Is Seidl's plan optimal for five particles with a Gaussian repulsion?

On a continuous line, the unit cells from x = 0 to 11 have constant densities ρ = A 0.2, B 0.3, C 0.4, D 0.6, E 0.7, F 0.7, G 0.6, H 0.6, J 0.4, K 0.3, L 0.2. Pairs at distance d repel with w = exp(−d²/2.25). V is the least mean repulsion of any plan, a joint distribution of the 5 positions with density ρ.

Bounds on V are rounded outwards (lower ones down, upper ones up), and percentages come from the printed numbers. Numbers after “at least” are rounded down, and those after “within” up, as is the constant κ.

With ∫xρ = 27.4 and ∫x²ρ ≈ 183.467, the mean d² of a pair is at most (1/2)(183.467 − 750.76/5) ≈ 16.66, which would need a fixed centre of mass. As w is falling and convex in d², V ≥ 0.0060.

The running totals of ρ are 0.2, 0.5, 0.9, 1.5, 2.2, 2.9, 3.5, 4.1, 4.5, 4.8, 5. Seidl's plan puts particles where they reach t, t + 1, t + 2, t + 3 and t + 4, for t uniform in (0, 1), moving linearly through
t | positions | repulsion, at the unrounded positions
0 | 0, 3.17, 4.71, 6.17, 7.83 | 1.071
0.1 | 0.5, 3.33, 4.86, 6.33, 8 | 1.086
0.2 | 1, 3.5, 5, 6.5, 8.25 | 1.083
0.5 | 2, 4, 5.43, 7, 9 | 1.103
0.8 | 2.75, 4.43, 5.86, 7.5, 10 | 1.082
0.9 | 3, 4.57, 6, 7.67, 10.5 | 1.089
1 | 3.17, 4.71, 6.17, 7.83, 11 | 1.071
Integrating over t gives V ≤ 1.082. The plan would be optimal if w were convex in d, but w is concave below d ≈ 1.06. The tangent at d = 1.69 stays under w down to 0, and using it on that stretch makes w convex and gives V ≥ 1.067. The two differ because neighbours come within 1.43.

A plan on cell centres becomes a continuous one, with the same distances, when all particles slide together across their cells. This one gives V ≤ 1.219:
probability | cells | d | repulsion, rounded
0.1 | ADEGH | 3, 4, 6, 7, 1, 3, 4, 2, 3, 1 | 1.508
0.1 | ADEGJ | 3, 4, 6, 8, 1, 3, 5, 2, 4, 2 | 1.017
0.3 | BDFGJ | 2, 4, 5, 7, 2, 3, 5, 1, 3, 2 | 1.186
0.3 | CEFHK | 2, 3, 5, 7, 1, 3, 5, 2, 4, 2 | 1.186
0.1 | CEFHL | 2, 3, 5, 8, 1, 3, 6, 2, 5, 3 | 1.034
0.1 | DEGHL | 1, 3, 4, 7, 2, 3, 6, 1, 4, 3 | 1.508

For a lower bound, take any plan and round each coordinate up or down at random, independently and without bias, to a mesh of spacing h. That adds a variance of h²/6 on average, so if w″ ≤ κ the repulsion rises by at most κh²/6 for each pair, or 5κh²/3 in all. Here w″ peaks at d² = 3.375, and κ = 0.397 suffices. Whatever the plan, each cell's weight goes equally to its ends, giving node occupations m. So for any potential u on the nodes, the rounded plan costs at least the mesh bound, Σmu + min(repulsion − Σu), minimized over all their configurations. For h = 1, with an optimal u rounded:
x = 0, 1, 2, 3, 4, 5, 6, 7, 8, 9, 10, 11: m = 0.1, 0.25, 0.35, 0.5, 0.65, 0.7, 0.65, 0.6, 0.5, 0.35, 0.25, 0.1; u = 0, 0.152, 0.32, 0.81, 1.15, 1.167, 1.167, 1.15, 0.81, 0.32, 0.152, 0
Rounded down, Σmu is 4.1229 and the minimum is −2.9216, with particles at 1, 4, 5, 7 and 9.

Finer meshes, with upper bounds from sliding plans across cells of side h (the best of which stands for V in gap/V), give
h | nodes | mesh bound | 5κh²/3, rounded up | V ≥ | V ≤ | gap/V | time
1 | 12 | 1.201 | 0.662 | 0.539 | 1.219 | 62% | 0.03 s
1/2 | 23 | 1.103 | 0.166 | 0.937 | 1.109 | 16% | 0.1 s
1/4 | 45 | 1.087 | 0.042 | 1.045 | 1.090 | 4.1% | 2 s

The best of these bounds are 1.067 ≤ V ≤ 1.082, so Seidl's plan is within 1.5%, but not proved optimal. Changing the range in w = exp(−d²/s), and taking the better of the mesh h = 1/4 and the bounds from Seidl's plan:
s | V ≥ | V ≤ | Seidl's plan | which is
0.25 | 0.0002994 | 0.0002995 | 0.0002995 | optimal, as the tangent at d = 0.57 leaves w unchanged at all its distances
1 | 0.2581 | 0.2582 | 0.2582 | optimal, as the tangent at d = 1.13 leaves w unchanged at all its distances
6.25 | 2.8850 | 2.9025 | 2.9025 | within 0.61%, but not proved optimal
20.25 | 5.6110 | 5.6205 | 5.6764 | too high by at least 0.99%